Certifying the spin gap of a C₁₂H₁₂ non-Kekulé diradical with one pentagon in the Hubbard model

The molecule is C₁₂H₁₂, with the SMILES [CH2]C(=C)C1=C(C([CH2])=C)C(=C)C=C1. Its 12 carbons, numbered in that order, have one π orbital each, and the 12 bonds are 1–2–3, 4–5–6–7, 9–10, 11–12, 2–4, 4–12, 5–9, 6–8 and 9–11. The Hamiltonian is H = −t Σ hᵢⱼ + U Σ nᵢ↑nᵢ↓, where hᵢⱼ = Σσ (c†ᵢσ cⱼσ + h.c.) hops along a bond. Here t = 1 and U = 6, so energies are in units of t.

For 12 π electrons in this finite lattice model, E(S) is the lowest energy with total spin S. Which spin lies lowest, and by how much?

Bounds are rounded outwards (lower ones down, upper ones up). Gaps and ratios come from the rounded numbers.

The Hückel levels are −2.395, −1.696, −1.513, −0.873, −0.473, 0 (twice), 0.230, 1.073, 1.495, 1.904 and 2.247, so 12 free electrons leave an open shell, with two in the two orbitals at 0. That level is spanned by |1⟩ − |3⟩ and |7⟩ − |8⟩, which share no atom. The odd ring on atoms 4, 5, 9, 11 and 12 puts the graph outside Lieb's theorem. The table has the first four of the seven possible spins.

S | multiplets | free electrons | E(S) ≤ (Lanczos vector)
0 | 226,512 | −13.90 | −4.7102
1 | 382,239 | −13.90 | −4.6875
2 | 196,625 | −13.20 | −4.5324
3 | 44,044 | −11.25 | −3.8595

The trial states suggest Δ = E(1) − E(0) ≈ 0.0227, but a positive lower bound on Δ needs a lower bound on E(1) above −4.7102. We minimize ⟨H⟩ over moments for which ⟨A†B⟩ is a positive semidefinite matrix, and verify the dual solution in interval arithmetic. The sector enters as ⟨A†Z⟩ = 0 for Z = Σnᵢ − 12 and the total Sᶻ − S and S⁺, which annihilate a multiplet's top state. Moments are averaged over the four permutations of the atoms that preserve H. Rung 0 draws A and B from 1, cᵢσ, nᵢ, nᵢ↑nᵢ↓, cᵢ↑cᵢ↓ and the spins Sᵢ, and each later rung adds a family, all together with adjoints, spin-rotated images and i ↔ j.

rung | added | moments | seconds | E(0) ≥ | E(1) ≥ | Δ ≥ | Δ ≤
0 | – | 347 and 635 | 0.6 | −13.7612 | −13.7612 | −9.0510 | 9.0737
1 | nᵢ↓cᵢ↑ on the 12 atoms | 486 and 913 | 1.0 | −6.1329 | −5.9149 | −1.2047 | 1.4454
2 | Sᶻᵢcⱼ↑ + S⁻ᵢcⱼ↓ on the 12 bonds | 987 and 1956 | 5.1 | −5.2520 | −5.1594 | −0.4492 | 0.5645
3 | c†ᵢσ cⱼσ′ and cᵢσ cⱼσ′ on the 12 bonds | 1509 and 3341 | 24 | −5.1725 | −5.1165 | −0.4063 | 0.4850
4 | Sᵢ×Sⱼ on the 12 bonds | 1620 and 3829 | 32 | −5.0881 | −5.0527 | −0.3425 | 0.4006

No rung proves Δ > 0: the last leaves 0.3652 between the bounds on E(1), which is 16 times the expected gap. The differences of each rung's two lower bounds, 0.2180, 0.0926, 0.0560 and 0.0354 from rung 1 on, are only estimates. At rung 2, a rotation-invariant mixture with only ⟨S²⟩ ≥ 2 has 987 moments and gives E(1) ≥ −5.3002, a loss of 0.1408. Keeping Sᶻ = 1 but dropping the condition on S⁺ gives −5.2062, a loss of 0.0468.

Some uncertified moments at rung 4, beside the symmetry-averaged trial states', are:

moment | S = 0, optimum | S = 0, trial | S = 1, optimum | S = 1, trial
⟨Sᶻ₁⟩ | 0.000 | 0.000 | 0.222 | 0.285
⟨Sᶻ₂⟩ | 0.000 | 0.000 | −0.069 | −0.109
⟨Sᶻ₄⟩ | 0.000 | 0.000 | 0.023 | 0.024
⟨Sᶻ₅⟩ | 0.000 | 0.000 | 0.063 | 0.026
⟨Sᶻ₆⟩ | 0.000 | 0.000 | −0.089 | −0.110
⟨Sᶻ₇⟩ | 0.000 | 0.000 | 0.263 | 0.288
⟨Sᶻ₉⟩ | 0.000 | 0.000 | −0.027 | −0.020
⟨Sᶻ₁₀⟩ | 0.000 | 0.000 | 0.095 | 0.030
⟨h₁₂⟩ | 0.790 | 0.784 | 0.782 | 0.785
⟨h₂₄⟩ | 0.677 | 0.565 | 0.670 | 0.542
⟨h₄₅⟩ | 0.783 | 0.875 | 0.773 | 0.874
⟨h₄,₁₂⟩ | 0.702 | 0.493 | 0.713 | 0.500
⟨h₅₆⟩ | 0.706 | 0.571 | 0.694 | 0.548
⟨h₅₉⟩ | 0.652 | 0.464 | 0.662 | 0.471
⟨h₆₇⟩ | 0.775 | 0.781 | 0.769 | 0.783
⟨h₉,₁₀⟩ | 0.883 | 1.019 | 0.867 | 1.015
electrons per orbital at −0.873 | 1.486 | 1.450 | 1.480 | 1.452
electrons per orbital at −0.473 | 1.323 | 1.369 | 1.307 | 1.369
electrons per orbital at 0.000 | 0.991 | 1.000 | 0.993 | 1.000
electrons per orbital at 0.230 | 0.760 | 0.702 | 0.775 | 0.704

For other values of U the first rungs give these lower bounds on Δ.

U | E(0) ≤ | E(1) ≤ | difference | rung 1 | rung 2
1 | −11.357 | −11.350 | 0.007 | −0.232 | −0.082
2 | −9.292 | −9.274 | 0.018 | −0.614 | −0.223
4 | −6.407 | −6.382 | 0.025 | −1.097 | −0.422
8 | −3.675 | −3.656 | 0.019 | −1.149 | −0.408
16 | −1.914 | −1.904 | 0.010 | −0.778 | −0.238